Squares of differential operators for a position-dependent mass

(a) On the line, with p = −i d/dx, let H = (1/2)px²p + p² + 2x⁴ + x. Enclose E₀, the infimum of ⟨H⟩.
(b) As in (a), with H = px²p + p² + 2x⁴ + x.
(c) As in (a), with H = 2px²p + p² + 2x⁴ + x.

Bounds are rounded outwards (lower ones down, upper ones up). Gaps and percentages come from the rounded numbers as printed.

(a) H is real, so take ψ real. Products are reduced by parts: ∫fψψ′ = −½∫f′ψ².

The squares
  2‖x²ψ − (3/20)ψ′ − (2/5)ψ‖² = ⟨(9/200)p² + 2x⁴ − (8/5)x² + (3/5)x + 8/25⟩
  (1/2)‖xψ′‖² = ⟨(1/2)px²p⟩
  (191/200)‖ψ′ + (240/191)xψ + (36/191)ψ‖² = ⟨(191/200)p² + (288/191)x² + (432/955)x − 5568/4775⟩
  (88/955)‖xψ − (25/88)ψ‖² = ⟨(88/955)x² − (10/191)x + 125/16808⟩
add up to ⟨H − 369/440⟩, so E₀ ≥ 369/440 > 0.838.

Mixing xψ′ into the squares does better:
  2‖x²ψ + (1/2)xψ′‖² = ⟨(1/2)px²p + 2x⁴ − 3x²⟩
  ‖ψ′ + (5/3)xψ + (1/3)ψ‖² = ⟨p² + (25/9)x² + (10/9)x − 14/9⟩
  (2/9)‖xψ − (1/4)ψ‖² = ⟨(2/9)x² − (1/9)x + 1/72⟩
These add up to ⟨H − 37/24⟩, so E₀ ≥ 37/24 > 1.541.

The state e^(−11(x + 1/6)²/12) has ⟨px²p⟩ = 335/432, ⟨p²⟩ = 11/12, ⟨x⁴⟩ = 42241/156816 and ⟨x⟩ = −1/6, so E₀ ≤ 335/864 + 11/12 + 42241/78408 − 1/6 < 1.677.

So 1.541 ≤ E₀ ≤ 1.677, a gap of 7.6% of the height above the least value of H's Weyl symbol (1.79). Numerically (uncertified) E₀ ≈ 1.6687. On the same scale the lower bounds 0.838 and 1.541 miss it by 46% and 7.1%, and the upper by 0.46%.

(b) The squares
  2‖x²ψ − (3/20)ψ′ − (2/5)ψ‖² = ⟨(9/200)p² + 2x⁴ − (8/5)x² + (3/5)x + 8/25⟩
  ‖xψ′‖² = ⟨px²p⟩
  (191/200)‖ψ′ + (240/191)xψ + (36/191)ψ‖² = ⟨(191/200)p² + (288/191)x² + (432/955)x − 5568/4775⟩
  (88/955)‖xψ − (25/88)ψ‖² = ⟨(88/955)x² − (10/191)x + 125/16808⟩
add up to ⟨H − 369/440⟩, so E₀ ≥ 369/440 > 0.838.

Mixing xψ′ into the squares does better:
  2‖x²ψ + (11/16)xψ′ − (1/32)ψ′ + (5/64)ψ‖² = ⟨(121/128)px²p − (11/128)pxp + (1/512)p² + 2x⁴ − (61/16)x² + (1/8)x − 195/2048⟩
  (7/128)‖xψ′ + (11/14)ψ′ + (8/7)xψ + (9/28)ψ‖² = ⟨(7/128)px²p + (11/128)pxp + (121/3584)p² + (1/14)x² − (19/224)x − 125/2048⟩
  (27/28)‖ψ′ + (47/24)xψ + (1/4)ψ‖² = ⟨(27/28)p² + (6627/1792)x² + (423/448)x − 117/64⟩
  (11/256)‖xψ + (2/11)ψ‖² = ⟨(11/256)x² + (1/64)x + 1/704⟩
These add up to ⟨H − 349/176⟩, so E₀ ≥ 349/176 > 1.982.

The state e^(−11(x + 1/6)²/12) has ⟨px²p⟩ = 335/432, ⟨p²⟩ = 11/12, ⟨x⁴⟩ = 42241/156816 and ⟨x⟩ = −1/6, so E₀ ≤ 335/432 + 11/12 + 42241/78408 − 1/6 < 2.065.

So 1.982 ≤ E₀ ≤ 2.065, a gap of 4.3% of the height above the least value of H's Weyl symbol (1.92). Numerically (uncertified) E₀ ≈ 2.0450. On the same scale the lower bounds 0.838 and 1.982 miss it by 63% and 3.3%, and the upper by 1.0%.

(c) The squares
  2‖x²ψ − (3/20)ψ′ − (2/5)ψ‖² = ⟨(9/200)p² + 2x⁴ − (8/5)x² + (3/5)x + 8/25⟩
  2‖xψ′‖² = ⟨2px²p⟩
  (191/200)‖ψ′ + (240/191)xψ + (36/191)ψ‖² = ⟨(191/200)p² + (288/191)x² + (432/955)x − 5568/4775⟩
  (88/955)‖xψ − (25/88)ψ‖² = ⟨(88/955)x² − (10/191)x + 125/16808⟩
add up to ⟨H − 369/440⟩, so E₀ ≥ 369/440 > 0.83.

Mixing xψ′ into the squares does better:
  2‖x²ψ + (59/60)xψ′ + (1/4)ψ‖² = ⟨(3481/1800)px²p + 2x⁴ − (49/10)x² − 11/30⟩
  (119/1800)‖xψ′ − (60/119)xψ + (75/119)ψ‖² = ⟨(119/1800)px²p + (2/119)x² + (44/1785)x − 11/714⟩
  ‖ψ′ + (11/5)xψ + (13/60)ψ‖² = ⟨p² + (121/25)x² + (143/150)x − 7751/3600⟩
  (257/5950)‖xψ + (131/514)ψ‖² = ⟨(257/5950)x² + (131/5950)x + 17161/6116600⟩
These add up to ⟨H − 468581/185040⟩, so E₀ ≥ 468581/185040 > 2.53.

The state e^(−11(x + 1/6)²/12) has ⟨px²p⟩ = 335/432, ⟨p²⟩ = 11/12, ⟨x⁴⟩ = 42241/156816 and ⟨x⟩ = −1/6, so E₀ ≤ 335/216 + 11/12 + 42241/78408 − 1/6 = 55663/19602 < 2.84.

So 2.53 ≤ E₀ ≤ 2.84, a gap of 15% of the height above the least value of H's Weyl symbol (2.11). Numerically (uncertified) E₀ ≈ 2.736. On the same scale the lower bounds 0.83 and 2.53 miss it by 90% and 9.8%, and the upper by 4.9%.